A particle in a heptomino

· · · A ·
· B C D E
F G · · ·

A to G are unit squares. Bound the lowest eigenvalue λ of the continuum −∇² in the lettered region, with ψ = 0 on its walls. Which shared edges matter most to the lower bound?

Bounds are rounded outwards (lower ones down, upper ones up). Gaps, losses and percentages come from the printed bounds.

Enlarging the region lowers λ, so the enclosing 5×3 box gives λ ≥ π²(1/25 + 1/9) ≥ 1.491. Rounding it into a disc of the same area 7 also lowers it (Faber–Krahn), so λ ≥ 2.4048²π/7 ≥ 2.595. Along a wall-to-wall chord of length ℓ, the kinetic energy is at least π²/ℓ² per unit probability. Summed over the axis-parallel chords through a point, 1/ℓ² is 1/16 + 1/4 = 5/16 in B and D; 1/4 + 1/4 = 1/2 in G; 1/16 + 1 = 17/16 in C and E; 1/4 + 1 = 5/4 in A and F. So λ ≥ 5π²/16 ≥ 3.084.

The inscribed 4×1 rectangle BCDE gives λ ≤ 17π²/16 ≤ 10.49. A better trial state mixes the normalized ground states of four rectangles, each extended by zero: u₁ on BCDE (4×1, level 10.49), u₂ on AD (1×2, level 12.34), u₃ on BG (1×2, level 12.34) and u₄ on FG (2×1, level 12.34). Where they overlap, (∫uᵢuⱼ, ∫∇uᵢ·∇uⱼ) is (0.347, 1.08) for u₁u₂; (0.144, 0.445) for u₁u₃; (0.360, 1.78) for u₃u₄. These are rounded to the safe side, and ψ = 10u₁ + 6u₂ + 3u₃ + u₄ has ∫ψ² ≥ 198.44 and ∫|∇ψ|² ≤ 1783.62, so λ ≤ 8.989.

Hersch's method gives each shared edge its own number p, and adds p∫ψ² over that edge to the energy on one side and −p∫ψ² on the other, which changes nothing in total. Each square then separates into intervals with these Robin coefficients at their ends (∞ at walls), and λ is at least the lowest square's level. The table gives each interval's two coefficients and its ground state, with rounded constants and coordinates measured within the square, and adds up the exact levels, each rounded down.

square | x ends: ground state | y ends: ground state | level ≥
A | (∞, ∞): sin(πx) | (−1.8, ∞): sinh(1.68(1−y)) | 9.86 − 2.82 = 7.04
B | (∞, 1.2): sin(2.09x) | (0.2, ∞): sin(1.69(1−y)) | 4.37 + 2.85 = 7.22
C | (−1.2, −1): cosh(1.64(1−x) − 0.71) | (∞, ∞): sin(πy) | −2.70 + 9.86 = 7.16
D | (1, 1.8): cos(1.48x − 0.59) | (∞, 1.8): sin(2.25y) | 2.18 + 5.04 = 7.22
E | (−1.8, ∞): sinh(1.68(1−x)) | (∞, ∞): sin(πy) | −2.82 + 9.86 = 7.04
F | (∞, −1.8): sinh(1.68x) | (∞, ∞): sin(πy) | −2.82 + 9.86 = 7.04
G | (1.8, ∞): sin(2.25(1−x)) | (∞, −0.2): sin(1.43y) | 5.04 + 2.05 = 7.09

Hence λ ≥ 7.04, set by A, E and F. Subdividing tightens this. Each row below uses the optimal p on its grid for the lower bound, and Rayleigh–Ritz with piecewise biquadratic functions for the upper one. Graded parts grow as 1:3:5:… from both ends.

parts per side | numbers p | functions | lower | upper | gap/upper | time
1 | 6 | 13 | 7.16 | 8.28 | 14% | 5 ms
2 equal | 40 | 81 | 7.45 | 8.14 | 8.5% | 9 ms
4 equal | 192 | 385 | 7.73 | 8.07 | 4.2% | 20 ms
8 equal | 832 | 1665 | 7.89 | 8.04 | 1.9% | 0.1 s
8 graded | 832 | 1665 | 7.956 | 8.026 | 0.87% | 60 ms
16 graded | 3456 | 6913 | 8.003 | 8.024 | 0.26% | 0.3 s

The certificate's 7.04 closes 80% of the gap between the chords' 3.084 and the upper bound 8.024.

The undivided squares give 7.168 with optimal p. Here one edge at a time is held at p = 0, a plain Neumann cut, and the others are re-optimized.

edge | size of its best p | λ ≥ | loss
A–D | 1.77 | 5.529 | 1.639
F–G | 1.77 | 6.089 | 1.079
B–C | 1.22 | 6.135 | 1.033
D–E | 1.77 | 6.305 | 0.863
C–D | 0.98 | 6.354 | 0.814
B–G | 0.15 | 7.055 | 0.113